Certifying the spin gap of a triangular bipyramid in the Hubbard model

The five sites have one orbital each, and the nine bonds are 1–2–3–4, 1–3, 1–4, 1–5, 2–4, 2–5 and 3–5. The Hamiltonian is H = −t Σ hᵢⱼ + Σ εᵢnᵢ + U Σ nᵢ↑nᵢ↓, where hᵢⱼ = Σσ (c†ᵢσ cⱼσ + h.c.) hops along a bond. Here t = 1 and U = 2, so energies are in units of t. The site energy εᵢ is −1 on sites 1, 2 and 3, and 0 elsewhere.

For five electrons in this finite lattice model, E(S) is the lowest energy with total spin S. Which spin lies lowest, and by how much?

Bounds are rounded outwards (lower ones down, upper ones up, after a tiny safety margin that can shift even round values). Gaps and percentages come from the rounded numbers.

The one-electron levels are −4.372, 0 (three times) and 1.372, so five free electrons leave an open shell, with three in the three orbitals at 0.

S | multiplets | free electrons | E(S) ≤ (numerical eigenvector)
1/2 | 75 | −8.74 | −7.250
3/2 | 24 | −8.74 | −7.149
5/2 | 1 | −3.00 | −2.999

The trial states suggest Δ = E(3/2) − E(1/2) ≈ 0.101, but a positive lower bound on Δ needs a lower bound on E(3/2) above −7.250. We minimize ⟨H⟩ over moments for which ⟨A†B⟩ is a positive semidefinite matrix, and verify the dual solution in interval arithmetic. The sector enters as ⟨A†Z⟩ = 0 for Z = Σnᵢ − 5 and the total Sᶻ − S and S⁺, which annihilate a multiplet's top state. Operators that lead to an impossible sector are set to annihilate the state. Moments are averaged over the 12 permutations of the sites that preserve H. Rung 0 draws A and B from 1, cᵢσ, nᵢ, nᵢ↑nᵢ↓, cᵢ↑cᵢ↓ and the spins Sᵢ, and each later rung adds a family, all together with adjoints, spin-rotated images and i ↔ j.

rung | added | moments | seconds | E(1/2) ≥ | E(3/2) ≥ | Δ ≥ | Δ ≤
0 | – | 39 and 39 | 0.06 | −8.745 | −8.001 | −0.751 | 1.596
1 | nᵢ↓cᵢ↑ on the 5 sites | 53 and 53 | 0.07 | −7.688 | −7.170 | 0.080 | 0.539
2 | Sᶻᵢcⱼ↑ + S⁻ᵢcⱼ↓ on the 9 bonds | 109 and 109 | 0.2 | −7.326 | −7.152 | 0.098 | 0.177
3 | Sᶻᵢcₖ↑ + S⁻ᵢcₖ↓ on the one pair i, k two bonds apart | 118 and 118 | 0.2 | −7.283 | −7.151 | 0.099 | 0.134
4 | c†ᵢσ cⱼσ′ and cᵢσ cⱼσ′ on the 9 bonds | 148 and 148 | 0.6 | −7.256 | −7.150 | 0.100 | 0.107
5 | nᵢcⱼ↑ on the 9 bonds | 196 and 196 | 0.6 | −7.253 | −7.150 | 0.100 | 0.104
6 | c†ⱼ↓cᵢ↑cᵢ↓ on the 9 bonds | 252 and 252 | 0.7 | −7.252 | −7.150 | 0.100 | 0.103

Rung 1 is the first to prove Δ > 0, and the last bracket is 3.0% as wide as the expected gap. For the other spins, a certified diagonalization gives E(5/2) ≥ −3.001. So the ground state is a doublet, and these bounds put every other spin at least 0.100 higher. Here the sectors are small enough for verified Cholesky factorizations of H − E. With the numerical eigenvectors they give −7.2509 ≤ E(1/2) ≤ −7.2508 and −7.1498 ≤ E(3/2) ≤ −7.1497, so 0.1010 ≤ Δ ≤ 0.1012. The differences of each rung's two lower bounds, 0.518, 0.174, 0.132, 0.106, 0.103 and 0.102 from rung 1 on, are only estimates. At rung 6, a rotation-invariant mixture with only ⟨S²⟩ ≥ 15/4 has 121 moments and gives E(3/2) ≥ −7.151, a loss of 0.001. Keeping Sᶻ = 3/2 but dropping the condition on S⁺ gives −7.150, with no loss at these digits.

Some uncertified moments at rung 6, beside the symmetry-averaged trial states', are:

moment | S = 1/2, optimum | S = 1/2, trial | S = 3/2, optimum | S = 3/2, trial
⟨Sᶻ₁⟩ | 0.235 | 0.236 | 0.338 | 0.338
⟨Sᶻ₄⟩ | −0.103 | −0.103 | 0.243 | 0.243
⟨h₁₂⟩ | 0.284 | 0.284 | 0.297 | 0.297
⟨h₁₄⟩ | 0.711 | 0.711 | 0.714 | 0.714
electrons per orbital at −4.372 | 1.965 | 1.965 | 1.978 | 1.978
electrons per orbital at 0.000 | 1.000 | 1.000 | 1.000 | 1.000
electrons per orbital at 1.372 | 0.035 | 0.035 | 0.022 | 0.022

For other values of U the first rungs give these lower bounds on Δ.

U | E(1/2) ≤ | E(3/2) ≤ | difference | rung 1 | rung 2 | rung 3 | rung 4 | rung 5 | rung 6
−8 | −23.540 | −16.189 | 7.351 | 7.316 | 7.342 | 7.345 | 7.350 | 7.350 | 7.350
−2 | −12.212 | −10.507 | 1.705 | 1.697 | 1.703 | 1.704 | 1.704 | 1.704 | 1.704
1 | −7.947 | −7.918 | 0.029 | 0.024 | 0.027 | 0.028 | 0.028 | 0.028 | 0.028
4 | −6.152 | −5.856 | 0.296 | 0.162 | 0.279 | 0.283 | 0.295 | 0.295 | 0.295
8 | −4.894 | −4.430 | 0.464 | 0.024 | 0.413 | 0.432 | 0.463 | 0.463 | 0.463
16 | −3.990 | −3.654 | 0.336 | −0.056 | 0.289 | 0.317 | 0.335 | 0.335 | 0.335